Stretching zero-point energy of methylenecyclobutane

Consider the 8 bonds to hydrogen of methylenecyclobutane (SMILES C=C1CCC1), in one puckered conformation, leaving out all other motion: 1 and 2 are C–H (1.094 Å, a = 1.93 Å⁻¹); 3 and 4 are C–H (1.104 Å, a = 1.96 Å⁻¹); 5 and 6 are C–H (1.102 Å, a = 1.96 Å⁻¹); 7 is C–H (1.100 Å, a = 1.95 Å⁻¹); 8 is C–H (1.100 Å, a = 1.95 Å⁻¹). With Δrᵢ a bond's extension and aᵢ its Morse parameter, let xᵢ = aᵢΔrᵢ ∈ ℝ, pᵢ = −i∂/∂xᵢ and yᵢ = 1 − exp(−xᵢ). Wilson's kinetic matrix and B3LYP/def2-SVP force constants, rounded and without couplings under 0.4%, give symmetric matrices g and f. In cm⁻¹, H = p·gp + y·fy, with

p·gp = 67.5(p₁² + p₂²) + 69.7(p₃² + p₄² + p₅² + p₆²) + 68.9(p₇² + p₈²) − 4.8p₁p₂ − 3.3(p₃p₅ + p₄p₆) − 3.4p₇p₈,
y·fy = 37500(y₁² + y₂²) + 33700(y₃² + y₄²) + 34200(y₅² + y₆²) + 35000(y₇² + y₈²) + 550(y₃y₅ + y₄y₆) + 480y₇y₈.

Bound its lowest eigenvalue E. All claims are about this model, not about experiment.

Bounds, including any figure marked "at least", are rounded outwards (lower ones down, upper ones up); within lower bounds, ε and d·η/2 are rounded up, and the bonds' energies down. The percentages below come from the printed numbers.

Uncoupled, each bond would be a Morse oscillator with energy √(gᵢᵢfᵢᵢ) − gᵢᵢ/4, in all 2·1574.1153 + 2·1515.1839 + 2·1526.5115 + 1535.6755 + 1535.6755 = 12302.9724. Since |2gᵢⱼpᵢpⱼ| ≤ ε(gᵢᵢpᵢ² + gⱼⱼpⱼ²) for ε = |gᵢⱼ|/√(gᵢᵢgⱼⱼ), and likewise for f, paying for the cross terms leaves the shares (0.964, 0.964, 0.976, 0.976, 0.976, 0.976, 0.975, 0.975) of the gᵢᵢ and (1, 1, 0.991, 0.991, 0.991, 0.991, 0.993, 0.993) of the fᵢᵢ. So E ≥ 2·1545.82 + 2·1490.27 + 2·1501.41 + 1511.19 + 1511.19 = 12097.38, and with one quantum in bond 3 the next level is at least 14975.87.

Completing a square with any vector field F(x) gives p·gp ≥ div F − F·g⁻¹F. Take F = N(y − η) for a matrix N with diagonal d, so that div F = Σdᵢ(1 − yᵢ), and put η = f⁻¹d/2. What remains is a quadratic form, and

E ≥ tr N − d·η/2 whenever f − Nᵀg⁻¹N ⪰ 0.

For N = diag(1562.4, 1562.4, 1520.4, 1520.4, 1531.7, 1531.7, 1538.8, 1538.8) that matrix has the pivots 1290, 4.80, 516, 516, 4.47, 4.47, 612, 6.61, and E ≥ 12306.6 − 134.20. The choice N = √(gf) makes the matrix vanish. Its trace is half the sum of the harmonic frequencies 3049.7, 3049.7, 3077.7, 3102.7, 3102.7, 3124.9, 3133.1, 3238.1, which before their rounding is at least 12439.206. It has d = (1590.74, 1590.74, 1532.41, 1532.41, 1543.74, 1543.74, 1552.71, 1552.71) and η = (0.0212, 0.0212, 0.0226, 0.0226, 0.0224, 0.0224, 0.0220, 0.0220), whose unrounded values give d·η/2 ≤ 137.069.

From above, take the product of exp(−bᵢ(1 − mᵢ)xᵢ + bᵢyᵢ), with b = (23.57, 23.57, 21.99, 21.99, 22.15, 22.15, 22.54, 22.54) and means ⟨y⟩ = m = (0.0212, 0.0212, 0.0226, 0.0226, 0.0224, 0.0224, 0.022, 0.022). Its energy is 6083.42 (kinetic) + 6083.22 (variances) + 137.12 (m·fm). Ritz's method multiplies it by polynomials in y. Each distance below is to the best opposite bound, 12302.150400 or 12302.150401, relative to the anharmonic correction 137.069.

method | bound | distance | time
N diagonal | ≥ 12172.40 | 95% | 40 ms
N on bonds that meet (16 entries) | ≥ 12302.137 | 0.0098% | 30 ms
N full (64 entries) | ≥ 12302.137 | 0.0098% | 10 ms
degree 0 (1 function) | ≤ 12303.8 | 1.2% | 40 ms
degree 2 (45 functions) | ≤ 12302.175 | 0.018% | 50 ms
degree 4 (495 functions) | ≤ 12302.150430 | 2.2×10⁻⁵% | 90 ms
degree 6 (3003 functions) | ≤ 12302.150401 | 7.3×10⁻⁷% | 200 ms

Temple's inequality, with the variance 0.001946 at degree 6 and the next level's bound 14975.87, gives E ≥ 12302.150400. That beats the full N. So 12302.150400 ≤ E ≤ 12302.150401 for methylenecyclobutane, and the uncoupled value is too high by at least 0.82.

Forcing some entries of N to zero, and maximizing its trace again, shows what the 5 kinds of pair with the largest |NᵢⱼNⱼᵢ| are worth; the loss is the fall in the lower bound. Couplings are relative to the geometric mean of the diagonal, and the correlation of the y's is the Ritz state's.

pairs | bonds | in g | in f | correlation | loss
(1,2) | C–H, C–H | −0.036 | 0 | −0.018 | 55
(7,8) | C–H, C–H | −0.025 | 0.007 | −0.016 | 27
(3,5) (4,6) | C–H, C–H | −0.024 | 0.008 | −0.016 | 47
(1,3) (2,4) | C–H, C–H | 0 | 0 | −1×10⁻¹¹ | <0.3
(1,4) (2,3) | C–H, C–H | 0 | 0 | −1×10⁻¹¹ | <0.3

For other masses, recalculate the full N, and the Ritz value at degree 6 with b and m adapted to the new g. A deuteron on bond 1 makes g₁₁ = 36.37 and 11886.496 ≤ E ≤ 11886.511. A deuteron on bond 3 makes g₃₃ = 37.6 and 11903.004 ≤ E ≤ 11903.017. A deuteron on bond 5 makes g₅₅ = 37.6 and 11899.995 ≤ E ≤ 11900.009. A deuteron on bond 7 makes g₇₇ = 37.12 and 11896.793 ≤ E ≤ 11896.807. A deuteron on bond 8 makes g₈₈ = 37.12 and 11896.793 ≤ E ≤ 11896.807. In this model deuterium therefore prefers bond 1 (C–H), by at least 10 cm⁻¹.

Gaps and ratios use the printed bounds unless stated. Intermediate decimals and uncertified values are each rounded from full precision. The final lower bound is from Temple's inequality.